The vorticity at which a superconducting disc nucleates in a non-uniform field

The linearized Ginzburg–Landau operator H = (−i∇ − A)² − 6r² acts on the continuum disc r < 1, with ∂ψ/∂r = 0 at r = 1. The field is B = 6 − 4r², so A_φ = 3r − r³. Which angular factor e^(imφ) has the lowest level E, and what is E?

Bounds are rounded outwards (lower ones down, upper ones up). Gaps come from the printed numbers.

The enclosed flux is Φ = 3r² − r⁴ quanta, and sector m has the potential (m − Φ)²/r² − 6r². Since 0 ≤ Φ ≤ 2, any m < 0 or m > 2 has a higher potential everywhere than the nearer of those two, and can't be lowest. Put x = r² and write the radial function as r^|m| f(x). For f > 0 obeying the boundary conditions, a sector's lowest level lies within the range of Hf/f (Barta). When its numerator and denominator are expanded in x^j(1 − x)^(n − j), with n the larger degree, Hf/f is a weighted mean of the ratios of their coefficients. Numerical solutions suggest separating the sectors at −1.1.

m = 1: Hf = −4x f″ − 8f′ − (6 − 5x + 6x² − x³)f, with f′(1) = −½f(1).
  f = 3 − x, f′ = −1,
  Hf/f = (−10 + 21x − 23x² + 9x³ − x⁴)/(3 − x).
The ratios are −10/3 ≈ −3.33, −19/11 ≈ −1.73, −20/15 ≈ −1.33, −14/9 ≈ −1.56, −4/2 ≈ −2.00, all below −1.1.

m = 0: Hf = −4x f″ − 4f′ + (3x − 6x² + x³)f, with f′(1) = 0.
  f = 4 − x + 2x² − x³, f′ = −1 + 4x − 3x²,
  Hf/f = (4 − 20x + 9x² + 16x³ − 16x⁴ + 8x⁵ − x⁶)/(4 − x + 2x² − x³).
The ratios are 4/4 ≈ 1.00, 4/23 ≈ 0.17, −31/57 ≈ −0.54, −68/77 ≈ −0.88, −54/59 ≈ −0.92, −16/24 ≈ −0.67, 0/4 ≈ 0.00, all above −1.1.

m = 2: Hf = −4x f″ − 12f′ − (12 − 7x + 6x² − x³)f, with f′(1) = −f(1).
  f = 18 − 17x + 8x² − 2x³, f′ = −17 + 16x − 6x²,
  Hf/f = (−12 + 74x − 203x² + 200x³ − 79x⁴ + 20x⁵ − 2x⁶)/(18 − 17x + 8x² − 2x³).
The ratios are −12/18 ≈ −0.67, 2/91 ≈ 0.02, −13/193 ≈ −0.07, −112/220 ≈ −0.51, −137/142 ≈ −0.96, −52/49 ≈ −1.06, −2/7 ≈ −0.29, all above −1.1.

So the ground state has m = 1. Polynomials fitted to flatten Hf/f about the numerical energies, checked exactly, for it and for m = 2, which lies about 1.26 higher:
degree | E ≥ | E ≤ | m = 2 level ≥ | ≤ | E's gap/splitting | seconds
3 | −1.95 | −1.71 | −0.85 | −0.30 | 0.19 | 0.01
4 | −1.840 | −1.819 | −0.605 | −0.537 | 0.017 | 0.02
6 | −1.82929 | −1.82891 | −0.57005 | −0.56921 | 3.0e-4 | 0.02
8 | −1.8291031 | −1.8291006 | −0.5696293 | −0.5696227 | 2.0e-6 | 0.03

The candidate sectors' lowest levels are about −0.269 (m = 0), −1.829 (m = 1) and −0.570 (m = 2).

The lowest sector as B is scaled:
factor | m | lower | upper
0.3 | 0 | −2.9091 | −2.9090
0.55 | 0 | −2.2808 | −2.2807
0.85 | 1 | −2.0154 | −2.0153
1 | 1 | −1.8292 | −1.8291
1.1 | 1 | −1.6285 | −1.6284